Carrying a lower bound's operators from one geometry to the next: one C–C σ bond and one C–N π bond of propionitrile with its C1–C2 bond stretched to 2.50 Å

Propionitrile (C₃H₅N, SMILES CCC#N, with its heavy atoms numbered from the left), with its C1–C2 bond stretched from 1.53 to 2.50 Å. Bond lengths in Å: C3–N 1.14. We keep 4 electrons in 4 atom-centred combinations of RHF/cc-pVDZ orbitals, and freeze the other 26. They are 1 = sp(C1→C2), 2 = sp(C2→C1), 3 = p(C3), 4 = p(N).

Let a_p and b_p remove an up and a down electron from orbital p, and E_pq = a_p†a_q + b_p†b_q. Then H = Σ h_pq E_pq + ½ Σ (pq|rs) (E_pq E_rs − δ_qr E_ps) is defined by these rounded integrals, with h_pq = h_qp and (pq|rs) = (qp|rs) = (rs|pq). Any others are set to zero. That can drop small repulsion integrals. With that and the rounding, this H is only a model of the active space. Energies are in millihartree.
h11 = −996, h22 = −1230, h33 = −1230, h44 = −1175, h12 = −105, h14 = −3, h23 = 105, h24 = −25, h34 = −201
(11|11) = 614, (11|22) = 296, (11|33) = 176, (11|44) = 135, (22|22) = 637, (22|33) = 301, (22|44) = 191, (33|33) = 645, (33|44) = 388, (44|44) = 745
(12|12) = 9, (23|23) = 3, (34|34) = 8
(11|12) = −11, (11|13) = −2, (11|14) = −4, (11|24) = 2, (11|34) = −2, (22|12) = −9, (22|13) = −3, (22|14) = 3, (22|23) = 7, (22|24) = −6, (22|34) = −8, (33|12) = −3, (33|13) = 2, (33|23) = 9, (33|34) = −7, (44|13) = 3, (44|14) = −4, (44|23) = 9, (44|24) = −7, (44|34) = −11

E₀ is the lowest energy of this finite-basis H for 4 electrons with total spin 0. ⟨H⟩ is linear in the moments γ_pq = ⟨E_pq⟩ and Γ(pq|rs) = ⟨E_pq E_rs⟩ − δ_qr γ_ps, the spin-free one- and two-electron reduced density matrices (RDMs). As H is real, we can take the state to be real, with γ_pq = γ_qp and Γ(pq|rs) = Γ(rs|pq) = Γ(qp|sr). Minimizing ⟨H⟩ over all values of the moments that meet a chosen set of necessary conditions is a semidefinite program, and gives a lower bound (the variational 2-RDM method, or bootstrap).

Our operators are the excitations E_pq, the triplet excitations M_pq = √6 b_p†a_q, the singlet pairs S_pq = b_q a_p + b_p a_q, the triplet pairs T_pq = √6 a_q a_p, the hole pairs S† and T†, and c_p = √2 a_p and c†. The square roots only clear fractions. Averaging a state over all directions of its spin leaves γ and Γ unchanged, so we always do so, for trial states too. Then γ and Γ determine the averages of our operators' products.

The N-representability conditions that we impose are:
- Sum rules, two for the number of electrons and one for the total spin: Σ γ_pp = 4, Σ_r Γ(pq|rr) = 3γ_pq and Σ_r Γ(pr|rq) = 0.
- Box bounds: 0 ≤ γ_pp ≤ 2, 0 ≤ Γ(pp|qq) ≤ 4, and any other γ is within ±1 and Γ within ±2.
- ⟨A†A⟩ ≥ 0 for each single operator A above.
- The square O†O has ⟨O†O⟩ ≥ 0 for every real combination O of the operators in a chosen basis, so that their moment matrix ⟨A†B⟩ is positive semidefinite. It has a block for each type of operator, and the constant 1 counts as type E. Complete blocks give the P (S, T), Q (S†, T†) and G (E, M) conditions.

This H is small enough to diagonalize, so we do that first. To make a trial state, we take the main kets of the exact lowest state, and optimize and round their amplitudes. This trial state, which we don't normalize, gives an upper bound. In its kets, pq creates the singlet pair a_p†b_q† + a_q†b_p†, and pp creates a_p†b_p†.
ψ = 50|12 34⟩ + 41|12 44⟩ + 35|12 33⟩ + 33|22 34⟩ + 28|22 44⟩ + 25|11 34⟩ + 20|22 33⟩ + 18|11 33⟩ + 17|11 44⟩ + 14|14 33⟩ + 12|14 22⟩ − 11|13 44⟩ − 9|23 44⟩ + 9|24 33⟩ + 7|13 22⟩ − 7|14 23⟩ − 6|11 24⟩ − 4|11 23⟩
Its energy is U ≈ −3600.111, and its correlation energy, counted from the determinant of its most occupied natural orbitals, is 71. The orbitals hold 0.93, 1.05, 0.96 and 1.06 electrons. By the gap we mean U minus the lower bound, and by a gain or loss a rise or fall of the lower bound. We also solve with complete blocks beforehand, and use that bound and E₀ to judge our progress and decide when to stop.

We start with these operators in the basis:
Complete blocks: E, S, S†
The bound is then −3609.86.

At each step we look for single operators or small groups that would rule out the current minimizer, and shortlist them, mainly by cheap estimates that use ψ. We try each candidate by solving again, and keep the one that raises the bound most per operator. Those that we show or work through are picked afterwards: the winner, and a sample that favours large gains and violations. Choices are made before rounding, and ties or very near ties are broken arbitrarily. Gains, losses and computed bounds follow from the rounded gaps, so a very small gain or loss shows as zero. Moments, matrix entries, weights and other diagnostics are each rounded from unrounded values, so they can disagree in the last digits, or show as zero when small. Numbers are computed in floating point unless they are called proved. Proved bounds are rounded outwards, and the windows between them come from the printed numbers, as do percentages. By the minimizer we mean the optimal moments, taken near their analytic centre if they aren't unique.

In tables, O combines the new operators, and perhaps some already in the basis, so that its square has a negative average at the minimizer.

Steps 1 to 7, showing only what we keep:
step | gap | add | O | ⟨O†O⟩ | in ψ | gain
1 | 9.75 | T24, T34 | T34 + 0.3 T24 | −0.050 | 0.0078 | 4.71
2 | 5.04 | T13, T14 | T34 + 0.25 T14 + 0.2 T24 − 0.15 T13 | −0.010 | 0.013 | 0.73
3 | 4.31 | T23 | T34 + 0.2 T23 + 0.1 T24 | −0.0043 | 0.010 | 0.38
4 | 3.93 | T12 | T12 + 0.24 T14 | −0.010 | 0.015 | 0.37
5 | 3.56 | M21, M22, M34, M44 | M21 − 0.9 M34 − 0.5 M44 − 0.4 M22 | −0.13 | 0.087 | 0.37
6 | 3.19 | M24 | M34 + 0.7 M44 − 0.2 M21 − 0.2 M24 | −0.018 | 0.017 | 0.55
7 | 2.642 | M14 | M34 + 0.74 M44 − 0.17 M24 − 0.13 M21 + 0.06 M14 | −0.0014 | 0.0078 | 0.046

With 12 operators added, the gap is 2.596. We stop here, and accept this gap against the 1.679 that complete blocks would leave. We try removing each operator in turn, and drop E11, M14, M22, S11† and S14†, which add little. The gap is then 2.704.

The dual solution is a certificate: it writes ⟨H⟩ as the bound plus nonnegative terms, such as weighted squares. A term's slack is its value in ψ, so the slacks add up to the gap and show where the bound, or ψ, falls short. In a tight certificate, an operator's square can therefore have a large weight only if the operator nearly annihilates ψ. A certificate's split into squares isn't unique, so squares that we quote in different places can come from different splits.

The sum-of-squares certificate for the conditions that we chose, rounded to rational numbers and verified in exact arithmetic, proves E₀ ≥ −3602.816. These are some of its main squares:
weight | operator | slack
465 | E44 + 0.68 E33 + 0.43 E22 − 2.11 + … | 0.29
147 | E33 + 0.64 E22 + 0.38 E43 − 1.63 + … | 0.12
62 | S44† + 0.81 S34† + 0.19 S33† − 0.08 S24† + … | 0.07
42 | M34 + 0.73 M44 − 0.22 M24 − 0.13 M21 | 0.32
The sum E33 + E44 counts the electrons in p(C3) and p(N) together, and that number fluctuates much less than its parts: its variance is 0.060 in ψ, against 0.33 for E44 alone.
The operator S44† + 0.9 S34† puts an electron into the bonding combination of p(N) and p(C3), φ4 + 0.9φ3 (where φ_p is orbital p), which already holds 1.92 electrons. So its square averages to only 0.082 in ψ, against 0.55 for S44† alone.
The operator M34 + 1.1 M44 puts an electron into the bonding combination of p(C3) and p(N), φ3 + 1.1φ4, which already holds 1.92 electrons. So its square averages to only 0.34 in ψ, against 1.2 for M34 alone.

With the trial state, we have proved −3602.816 ≤ E₀ ≤ −3600.111, a window of 2.705, or 3.8% of ψ's correlation energy. Our earlier diagonalization gave E₀ ≈ −3600.416, so the lower bound is off by 2.400 and the upper by 0.305.

The next geometry: one C–C σ bond and one C–N π bond of propionitrile with its C1–C2 bond stretched to 1.80 Å. We number each geometry's orbitals to match the last as well as we can, by their names, integrals and mean-field density, and carry each operator over by those numbers. H now has these integrals:
h11 = −1223, h22 = −1390, h33 = −1271, h44 = −1199, h12 = −289, h13 = 4, h14 = −1, h23 = 103, h24 = −27, h34 = −200
(11|11) = 721, (11|22) = 419, (11|33) = 215, (11|44) = 154, (22|22) = 744, (22|33) = 308, (22|44) = 193, (33|33) = 645, (33|44) = 389, (44|44) = 746
(12|12) = 12, (23|23) = 3, (34|34) = 8
(11|12) = 6, (11|14) = −3, (11|23) = 3, (11|34) = −3, (22|12) = 6, (22|13) = −2, (22|23) = 10, (22|24) = −4, (22|34) = −8, (33|23) = 5, (33|34) = −8, (44|14) = −2, (44|23) = 7, (44|24) = −4, (44|34) = −12

As before, we first diagonalize H, solve with complete blocks, and make a trial state:
ψ = 200|12 34⟩ + 167|22 34⟩ + 161|12 44⟩ + 147|11 34⟩ + 140|22 44⟩ + 133|12 33⟩ + 109|11 44⟩ + 103|22 33⟩ + 100|11 33⟩ + 40|14 33⟩ − 35|13 44⟩ + 35|24 33⟩ − 33|23 44⟩ + 29|14 22⟩ − 21|11 24⟩ + 16|13 22⟩ − 13|11 23⟩ − 10|14 23⟩ + 5|33 44⟩
Its energy is U ≈ −4158.453, and its correlation energy, counted from the determinant of its most occupied natural orbitals, is 45. The orbitals hold 0.94, 1.04, 0.94 and 1.07 electrons, each rounded separately.

With the same 44 operators, the bound is −4160.216 and the gap is 1.763. This is what removing some of them would lose, for the last H and for this one:
operator | loss before | loss now
E12 | 2.99 | 3.93
E13 | 0.44 | 0.306
E23 | 1.03 | 0.406
E33 | 26.44 | 36.5
S33 | 0.77 | 0.503
S34 | 0.96 | 0.476
S33† | 0.48 | 0.289
T13 | 0.165 | 0.239
T14 | 0.41 | 0.073
T34 | 1.79 | 3.57

If a square averages to −v at the minimizer, forcing it up to zero should raise the bound by about kv²/2, where k is its stiffness. A new operator often gains more than that, since it allows other squares too. One extra solve gives the stiffness of every square: 1/k = gᵀ(∇²Φ)⁻¹g, where g is the gradient of that average with respect to the independent moments, and Φ = −μ Σ log det is the interior-point solver's barrier, summed over the blocks and scalar inequalities, at the central path's point with μ = gap/200.

Step 1. The gap is 1.763. We try 18 candidates, and show 6.
Terms with most slack, taking at most one from each block: the square of S22 − 0.96 S12 − 0.81 S24 + 0.81 S13 + … with weight 7.8 has 0.41; the square of E44 + 0.97 E33 + 0.8 E22 − 2.66 + … with weight 407 has 0.40.
The off-diagonal moments that lower the minimizer's energy most, relative to ψ, are γ23 = −0.189 (−0.181 in ψ; coefficient 206 in ⟨H⟩, counting every term with this moment), Γ(12|12) = 0.340 (0.355 in ψ; coefficient 12 in ⟨H⟩), Γ(22|23) = −0.097 (−0.090 in ψ; coefficient 20 in ⟨H⟩) and Γ(23|44) = −0.221 (−0.214 in ψ; coefficient 14 in ⟨H⟩).
add | lowest eigenvector of the enlarged matrix | eigenvalue −v | eigenvector's square in ψ | k | kv²/2 | gain
M11, M12 | 0.7 M12 − 0.6 M11 + 0.3 M34 + 0.2 M44 + … | −0.028 | 0.0052 | 590 | 0.23 | 0.517
M12 | 0.8 M34 + 0.6 M44 − 0.1 M24 + 0.1 M12 + … | −0.0016 | 0.0039 | 8500 | 0.011 | 0.027
M12, M22 | 0.7 M22 − 0.7 M21 + 0.3 M12 + 0.07 M24 + … | −0.018 | 0.0056 | 2600 | 0.42 | 0.503
M12, M22, M43 | 0.6 M22 − 0.4 M43 + 0.4 M12 − 0.4 M21 + … | −0.037 | 0.0046 | 330 | 0.23 | 0.557
M43 | 0.7 M34 + 0.6 M44 − 0.1 M43 − 0.1 M24 + … | −0.0010 | 0.0021 | 120000 | 0.060 | 0.059
S11† | 0.6 S12† + 0.6 S11† − 0.3 S44† − 0.3 S34† + … | −0.030 | 0.0009 | 200 | 0.090 | 0.693
We keep S11†, which puts a singlet pair into sp(C1→C2). The operator S11† + 1.1 S12† puts an electron into the bonding combination of sp(C1→C2) and sp(C2→C1), φ1 + 1.1φ2, which already holds 1.94 electrons. So its square averages to only 0.12 in ψ, against 0.86 for S11† alone. The new certificate has S11† in the square of S12† + 0.82 S22† + 0.51 S11† − 0.12 S23† + …, with weight 49, and its cross terms with S11† supply −98 of the coefficient −578 of γ12 in ⟨H⟩.

Step 2. The gap is 1.070. We try 19 candidates, and show 8.
Slack in each block or other part of the certificate, leaving out any that rounds to zero: E 0.21, M 0.18, S 0.38, S† 0.15, T 0.15.
add | eigenvector | −v | in ψ | k | kv²/2 | gain
M11, M12 | 0.6 M34 − 0.5 M12 + 0.5 M44 + 0.4 M11 + … | −0.0075 | 0.0028 | 470 | 0.013 | 0.016
M11, M12, M13 | 0.5 M12 − 0.5 M34 − 0.5 M11 − 0.4 M44 + … | −0.0087 | 0.0016 | 490 | 0.019 | 0.081
M11, M12, M22, M43 | 0.6 M12 − 0.5 M34 − 0.3 M43 + 0.3 M22 + … | −0.011 | 0.0028 | 490 | 0.030 | 0.137
M12 | 0.8 M34 + 0.6 M44 − 0.2 M21 − 0.1 M12 + … | −0.0015 | 0.0027 | 5200 | 0.006 | 0.015
M12, M22, M43 | 0.5 M12 − 0.5 M34 − 0.5 M43 + 0.4 M22 + … | −0.0089 | 0.0020 | 570 | 0.023 | 0.048
M12, M43 | 0.6 M34 − 0.5 M21 + 0.4 M43 − 0.4 M12 + … | −0.0050 | 0.0018 | 310 | 0.004 | 0.025
M43 | 0.8 M34 + 0.6 M44 − 0.1 M24 − 0.06 M43 + … | −0.00026 | 0.0027 | 400000 | 0.014 | 0.015
S14† | 0.5 S12† + 0.5 S24† + 0.4 S44† + 0.3 S14† + … | −0.0017 | 0.0033 | 7900 | 0.011 | 0.029
We keep M11, M12, M22 and M43. The operator M11 − 0.9 M12 takes an electron from the antibonding combination of sp(C1→C2) and sp(C2→C1), φ1 − 0.9φ2, which holds only 0.04 electrons. So its square averages to only 0.16 in ψ, against 1.9 for M11 alone. The new certificate has M11 in the square of M21 − 0.89 M12 − 0.74 M22 + 0.72 M11 + …, with weight 17.

With 5 operators added, the gap is 0.933. We stop here, and accept this gap against the 0.549 that complete blocks would leave. We try removing each operator in turn, and drop S14, which adds little. The gap is then 0.945.

The sum-of-squares certificate for the conditions that we chose, rounded to rational numbers and verified in exact arithmetic, proves E₀ ≥ −4159.399. These are some of its main squares:
weight | operator | slack
498 | E44 + 0.59 E33 + 0.44 E22 − 2.03 + … | 0.06
227 | E22 + 0.53 E33 − 0.39 E21 − 1.51 + … | 0.06
38 | S22† + 0.92 S12† + 0.26 S11† − 0.24 S23† + … | 0.10
25 | M34 + 0.93 M44 − 0.23 M43 + 0.19 M11 + … | 0.08
The sum E33 + E44 counts the electrons in p(C3) and p(N) together, and that number fluctuates much less than its parts: its variance is 0.033 in ψ, against 0.34 for E44 alone.

With the trial state, we have proved −4159.399 ≤ E₀ ≤ −4158.453, a window of 0.946, or 2.1% of ψ's correlation energy. Our earlier diagonalization gave E₀ ≈ −4158.464, so the lower bound is off by 0.935 and the upper by 0.011.

The next geometry: one C–C σ bond and one C–N π bond of propionitrile. H now has these integrals:
h11 = −1332, h22 = −1469, h33 = −1291, h44 = −1209, h12 = −459, h13 = 2, h14 = 1, h23 = 98, h24 = −26, h34 = −200
(11|11) = 787, (11|22) = 491, (11|33) = 233, (11|44) = 162, (22|22) = 805, (22|33) = 310, (22|44) = 194, (33|33) = 645, (33|44) = 389, (44|44) = 746
(12|12) = 15, (23|23) = 2, (34|34) = 8
(11|12) = 21, (11|13) = 3, (11|14) = −2, (11|23) = 5, (11|34) = −4, (22|12) = 20, (22|23) = 12, (22|24) = −3, (22|34) = −8, (33|13) = −3, (33|23) = 4, (33|34) = −8, (44|23) = 6, (44|24) = −4, (44|34) = −12

As before, we first diagonalize H, solve with complete blocks, and make a trial state:
ψ = 200|12 34⟩ + 177|22 34⟩ + 164|11 34⟩ + 160|12 44⟩ + 145|22 44⟩ + 131|12 33⟩ + 125|11 44⟩ + 111|22 33⟩ + 110|11 33⟩ + 31|14 33⟩ + 29|24 33⟩ − 28|13 44⟩ − 27|23 44⟩ + 20|14 22⟩ − 17|11 24⟩ + 11|13 22⟩ − 10|11 23⟩ − 5|14 23⟩
Its energy is U ≈ −4573.726, and its correlation energy, counted from the determinant of its most occupied natural orbitals, is 38. The orbitals hold 0.96, 1.03, 0.94 and 1.07 electrons.

With the same 48 operators, the bound is −4574.180 and the gap is 0.454. This is what removing some of them would lose, for the last H and for this one:
operator | loss before | loss now
E12 | 0.457 | 0.405
E14 | 0.181 | 0.088
E43 | 0.260 | 0.182
M34 | 0.073 | 0.030
S33 | 0.203 | 0.163
S24† | 0.031 | 0.014

We add nothing here, and accept this gap against the 0.287 that complete blocks would leave. We try removing each operator in turn, and drop E31, M24, S11 and S13†, which add little. The gap is then 0.481.

The sum-of-squares certificate for the conditions that we chose, rounded to rational numbers and verified in exact arithmetic, proves E₀ ≥ −4574.207. These are some of its main squares:
weight | operator | slack
553 | E22 + 0.58 E33 + 0.53 E44 − 2.12 + … | 0.081
364 | E44 + 0.41 E33 − 0.24 E43 − 1.43 + … | 0.051
224 | E33 + 0.38 E43 − 0.32 E34 − 1.01 + … | 0.036
36 | M21 − 0.86 M12 − 0.82 M22 + 0.74 M11 + … | 0.114
The sum E33 + E44 counts the electrons in p(C3) and p(N) together, and that number fluctuates much less than its parts: its variance is 0.019 in ψ, against 0.34 for E33 alone.

With the trial state, we have proved −4574.207 ≤ E₀ ≤ −4573.725, a window of 0.482, or 1.3% of ψ's correlation energy. Our earlier diagonalization gave E₀ ≈ −4573.791, so the lower bound is off by 0.416 and the upper by 0.066.

Here is a summary, with the gap that each H has if we give it the final basis, or complete blocks:
C1–C2 in Å | gap at first | added | dropped | kept | gap then | with the final basis | with complete blocks
2.5 | 9.75 | 12 | 5 | 44 | 2.704 | 4.17 | 1.679
1.8 | 1.763 | 5 | 1 | 48 | 0.945 | 1.137 | 0.549
1.53 | 0.454 | 0 | 4 | 44 | 0.481 | 0.481 | 0.287